Two qubits with YY coupling, and one mode with transverse coupling

With Pauli matrices X, Y, Z and an untruncated oscillator a, in units of a's quantum,
H = 0.5(Z₁ + Z₂) + 0.25Y₁Y₂ + a†a + 0.6X₂(a + a†).
Bound the ground energy E from below, by sums of squares and by constraints on the ground state's moments.

Bounds are rounded outwards (lower ones down, upper ones up). Gaps and percentages come from the printed numbers, unless stated otherwise.

H is real and commutes with Z₁Z₂(−1)^(a†a). A Ritz state with up to 8 quanta gives E ≤ −1.22280636, which is S ≈ 0.192 below the uncoupled level at −1.031. Dropping the square A†A with A = 0.6X₂ + a leaves −0.36 + 0.5(Z₁ + Z₂) + 0.25Y₁Y₂, so E ≥ −1.3908, a gap of 0.87 S.

Any other squares A†A may be dropped too, if what remains acts on the qubits alone. Letting A combine a, a† and qubit operators of the same symmetry gives −1.2406, closing 89% of that gap. Further terms in A, the best pair first, with the runners-up in brackets:
Z₁Z₂a and Z₁Z₂a†: −1.2245, 99% closed (in their place, the pair with Z₂a would reach about −1.2246 and that with Z₁a −1.2386).

Pruned and rounded, such a certificate is H = R + Σ Qᵢⱼvᵢ†vⱼ, with Q positive semidefinite and given by its lower triangle:
v = (X₁, X₂, iY₁Z₂, iZ₁Y₂, a, a†, Z₁Z₂a, Z₁Z₂a†),
Q = [0.006; 0.028, 0.331; 0.004, 0.035, 0.006; 0.035, 0.273, 0.028, 0.331; −0.01, 0.235, 0.01, 0.065, 0.479; 0.01, 0.065, 0.01, 0.065, 0, 0.021; 0.01, 0.065, −0.01, 0.235, −0.021, 0, 0.479; 0.01, 0.065, 0.01, 0.065, 0, 0.021, 0, 0.021].
Expanding reproduces H's terms with oscillators, here up to adjoints:
X₂a: 0.235 + 0.065 + 0.235 + 0.065 = 0.6
a†a: 0.479 + 0.021 + 0.479 + 0.021 = 1
X₁a: −0.01 + 0.01 − 0.01 + 0.01 = 0
iY₁Z₂a: −0.01 + 0.01 − 0.01 + 0.01 = 0
iZ₁Y₂a: −0.065 + 0.065 − 0.065 + 0.065 = 0
Z₁Z₂a†a: −2·0.021 + 2·0.021 = 0
What remains is R = −0.716 + 0.5(Z₁ + Z₂) − 0.112X₁X₂ + 0.11Y₁Y₂ + 0.512Z₁Z₂, whose lowest eigenvalue gives E ≥ −1.23. This short version closes 96% of the first gap.

Allowing every A that is linear in the oscillator is the same as minimizing ⟨H⟩ over moments of degree 2 with all ⟨A†A⟩ ≥ 0, and gives −1.2243. An eigenstate also has ⟨[H, O]⟩ = 0, which that optimum violates. Of the most violated cases, these four gain most, with shares from unrounded bounds:
[H, iY₁X₂a†a] = 0.6i(Y₁a − Y₁a†) + 0.5Z₂a†a + X₁X₂a†a − Y₁Y₂a†a has the mean 0.016. Imposed alone, it closes 37% of what is left.
[H, X₁X₂a²] = −1.2X₁a − 2X₁X₂a² + i(X₁Y₂a² + Y₁X₂a²) has the mean −0.037. Imposed alone, it closes 34% of what is left.
[H, iY₁X₂a²] = −1.2iY₁a + 0.5Z₂a² + X₁X₂a² − Y₁Y₂a² − 2iY₁X₂a² has the mean 0.031. Imposed alone, it closes 27% of what is left.
[H, X₁a] = −0.6X₁X₂ − X₁a + iY₁a − 0.5iZ₁Y₂a has the mean 0.014. Imposed alone, it closes 9.7% of what is left.
A ground state has ⟨O†[H, O]⟩ ≥ 0 as well, since O cannot lower its energy. One case limits the fourth moment:
O = a²: ⟨1.2X₂a†²a + 2a†²a²⟩ ≤ 0.

In the table O runs over the products whose commutator fits the degree, and ⟨Oᵢ†[H, Oⱼ]⟩ is a positive matrix.
constraints | moments | lower bound | gap/S | time
degree 2: squares | 27 | −1.2243 | 0.0078 | 20 ms
and [H, O] | 27 | −1.22316 | 0.0018 | 20 ms
and O†[H, O] | 27 | −1.222844 | 2.0e-4 | 70 ms
degree 4: squares alone | 65 | −1.2243 | 0.0078 | 50 ms
and O†[H, O] for O = a² | 65 | −1.2228155 | 4.8e-5 | 30 ms
and [H, O] | 65 | −1.2228087 | 1.2e-5 | 40 ms
and O†[H, O] | 65 | −1.22280637* | 5.2e-8 | 0.1 s
*Proved, but the solver was too inaccurate to tell whether these constraints give more.
Squares of degree 4 alone gain nothing, as their quartic terms cannot cancel. The solver's residuals are bounded with the ground state's ‖aᵏψ‖ ≤ 0.6ᵏ, which follows from taking those powers for O. Maximizing ⟨H⟩ under the last row's constraints gives E ≤ −1.2228063 with no trial state.

With ⟨H⟩ held below the Ritz bound, the sixth row encloses these moments of the equal mixture of ground states:
moment | first row's optimum (uncertified) | proved
⟨Z₁⟩ | −0.978 | [−0.9781, −0.9780]
⟨Z₂⟩ | −0.788 | [−0.7904, −0.7903]
⟨Y₁Y₂⟩ | −0.197 | [−0.1996, −0.1995]
⟨X₂a⟩ | −0.360 | [−0.3514, −0.3513]
⟨a²⟩ | 0.216 | [0.2108, 0.2109]
⟨a†a⟩ | 0.140 | [0.1329, 0.1330]